Quantum Max Cut on a graph with 7 vertices and 11 edges

On 7 qubits, hᵢⱼ = (1 − SWAPᵢⱼ)/2 projects on a singlet. Bound the top eigenvalue λ of Σ hᵢⱼ over the 11 edges 1–2, 1–4, 2–3, 2–4, 2–5, 3–4, 4–5, 4–7, 5–6, 5–7, 6–7.

Bounds are rounded outwards (lower ones down, upper ones up). Percentages come from the printed bounds, and the share of λ that the matching achieves is rounded down.

Any state's score bounds λ from below. A maximum cut, {1,3,5,7} | {2,4,6}, misses 2–4, 5–7, and scores 9/2 as a product state. Singlets on the matching 2–3, 4–7, 5–6 leave 1/4 on the other edges, and score 3 + 8/4 = 5.

From above, a star of d edges has Σh ≤ (d+1)/2, so the positive parts of 2⟨h⟩ − 1 form a fractional matching. Its dual, yᵢ + yⱼ ≥ 1 with y = 1 on {2,4} and 1/2 on {5,6,7} (0 elsewhere), gives λ ≤ (11 + 3.5)/2 = 7.25.

Squares of Hermitian operators are nonnegative, and expand by h² = h and {hᵢⱼ, hᵢₖ} = (hᵢⱼ + hᵢₖ − hⱼₖ)/2.
  (6 − 3(h₁₂ + h₂₃ + h₂₅) − 2h₂₄)² = 36 − 15(h₁₂ + h₂₃ + h₂₅) − 11h₂₄ − 4.5(h₁₃ + h₁₅ + h₃₅) − 3(h₁₄ + h₃₄ + h₄₅), weight 14
  (8 − 3(h₁₄ + h₃₄ + h₄₅) − h₂₄ − 4h₄₇)² = 64 − 22.5(h₁₄ + h₃₄ + h₄₅) − 8.5h₂₄ − 28h₄₇ − 1.5(h₁₂ + h₂₃ + h₂₅) − 4.5(h₁₃ + h₁₅ + h₃₅) − 6(h₁₇ + h₃₇ + h₅₇) − 2h₂₇, weight 8
  (3 − 2(h₅₆ + h₅₇ + h₆₇))² = 9 − 6(h₅₆ + h₅₇ + h₆₇), weight 37
The weighted sum is ≥ 0, with constant 14×36 + 8×64 + 37×9 = 1349. Dropping non-edges, each coefficient of −h should reach 222:
  1–2, 2–3: 14×15 + 8×1.5 = 222
  1–4, 3–4: 14×3 + 8×22.5 = 222
  2–4: 14×11 + 8×8.5 = 222
  2–5: 14×15 + 8×1.5 = 222
  4–5: 14×3 + 8×22.5 = 222
  4–7: 8×28 = 224
  5–6: 37×6 = 222
  5–7: 8×6 + 37×6 = 270
  6–7: 37×6 = 222
So λ ≤ 1349/222 < 6.0766.

Diagonalization certifies 5.92278 ≤ λ ≤ 5.92279. Measured from the lower end, the stars are 22% off and these squares 2.6%. At level k of a hierarchy, a semidefinite program finds the best sum of squares of degree-k polynomials in Paulis or swaps:
  Pauli level 1 (16 moments): λ ≤ 8.0001, 35% off
  swap level 1 (81 moments): λ ≤ 5.9356, 0.22% off
  Pauli level 2 (81 moments): λ ≤ 5.9257, 0.049% off
  swap level 2 (141 moments, 1 s): λ ≤ 5.92279, <0.001% off

Uncertified ⟨h⟩ at swap level 1 (in brackets, the top eigenstate), for one edge of each symmetry class: 0.67 (0.68) on 1–2, 0.61 (0.61) on 1–4, 0.05 (0.04) on 2–4, 0.64 (0.63) on 2–5, 0.58 (0.61) on 4–5, 0.62 (0.60) on 4–7, 0.61 (0.60) on 5–6, 0.06 (0.05) on 5–7, 0.81 (0.82) on 6–7.

Total spin 7/2 scores 0. For each lower total spin S, the top eigenvalue, and its bound from swap level 1 with ⟨hS²⟩ = S(S+1)⟨h⟩ imposed:
  S = 5/2, irrep [6,1], dimension 7 − 1 = 6: x/2 ≈ 3.076, where x⁴ − 16x³ + 88x² − 188x + 119 = 0; bound 3.076
  S = 3/2, irrep [5,2], dimension 21 − 7 = 14: 4.918; bound 4.970
  S = 1/2, irrep [4,3], dimension 35 − 21 = 14: 5.923; bound 5.933
Only S = 1/2 has a bound reaching λ.

By the printed squares alone, the matching achieves 5/6.0766 ≥ 82.2% of λ.